Confinement by zero-point motion across flat valleys

(a) A particle in three dimensions has H = −∇² + V with V = x²y²/2 + 8x²z² + y²z²/2 (ħ²/2m = 1). E₀ is its lowest energy. V vanishes along every axis. Show that the spectrum is discrete all the same, and enclose E₀.
(b) As in (a), with V = x²y²/2 + 18x²z² + y²z²/2.

Bounds are rounded outwards (lower ones down, upper ones up), and the constant 1.018 is rounded down. Percentage gaps come from the rounded numbers as printed.

(a) Split each term 2kx²y² of V into equal halves. One borrows a share s of y's kinetic energy, with −s∂²/∂y² + kx²y² ≥ √(sk)|x|, and the other borrows likewise from x. What is left separates, and −μ∂²/∂x² + g|x| ≥ 1.018(μg²)^(1/3) by the first zero of Ai′. That operator has a discrete spectrum, so H has too.

Let x lend 1/4, y lend 1/4 and z lend 1/4 to each term that contains it. Then
  x: μ = 1 − 2(1/4) = 1/2, g = √((1/4)·(1/4)) + √((1/4)·4) = 1/4 + 1 = 5/4, μg² = 25/32
  y: μ = 1 − 2(1/4) = 1/2, g = √((1/4)·(1/4)) + √((1/4)·(1/4)) = 1/4 + 1/4 = 1/2, μg² = 1/8
  z: μ = 1 − 2(1/4) = 1/2, g = √((1/4)·4) + √((1/4)·(1/4)) = 1 + 1/4 = 5/4, μg² = 25/32
so E₀ ≥ 1.018[(25/32)^(1/3) + (1/8)^(1/3) + (25/32)^(1/3)] > 2.38.

Upper bound. Let ψ² be Gaussian with variances (α, β, δ) and mean 0, so that its kinetic energy is 1/(4α) + 1/(4β) + 1/(4δ). Here ⟨V⟩ = αβ/2 + 8αδ + βδ/2. With α = 1/3, β = 1 and δ = 1/3, E₀ ≤ (3/4 + 1/4 + 3/4) + (1/6 + 8/9 + 1/6) = 107/36 < 2.98.

So 2.38 ≤ E₀ ≤ 2.98, a gap of 20% of the upper bound.

(b) Let x lend 1/4, y lend 1/4 and z lend 1/4 to each term that contains it. Then
  x: μ = 1 − 2(1/4) = 1/2, g = √((1/4)·(1/4)) + √((1/4)·9) = 1/4 + 3/2 = 7/4, μg² = 49/32
  y: μ = 1 − 2(1/4) = 1/2, g = √((1/4)·(1/4)) + √((1/4)·(1/4)) = 1/4 + 1/4 = 1/2, μg² = 1/8
  z: μ = 1 − 2(1/4) = 1/2, g = √((1/4)·9) + √((1/4)·(1/4)) = 3/2 + 1/4 = 7/4, μg² = 49/32
so E₀ ≥ 1.018[(49/32)^(1/3) + (1/8)^(1/3) + (49/32)^(1/3)] > 2.85.

Upper bound. Here ⟨V⟩ = αβ/2 + 18αδ + βδ/2. With α = 1/4, β = 1 and δ = 1/4, E₀ ≤ (1 + 1/4 + 1) + (1/8 + 9/8 + 1/8) = 29/8 < 3.63.

So 2.85 ≤ E₀ ≤ 3.63, a gap of 21% of the upper bound.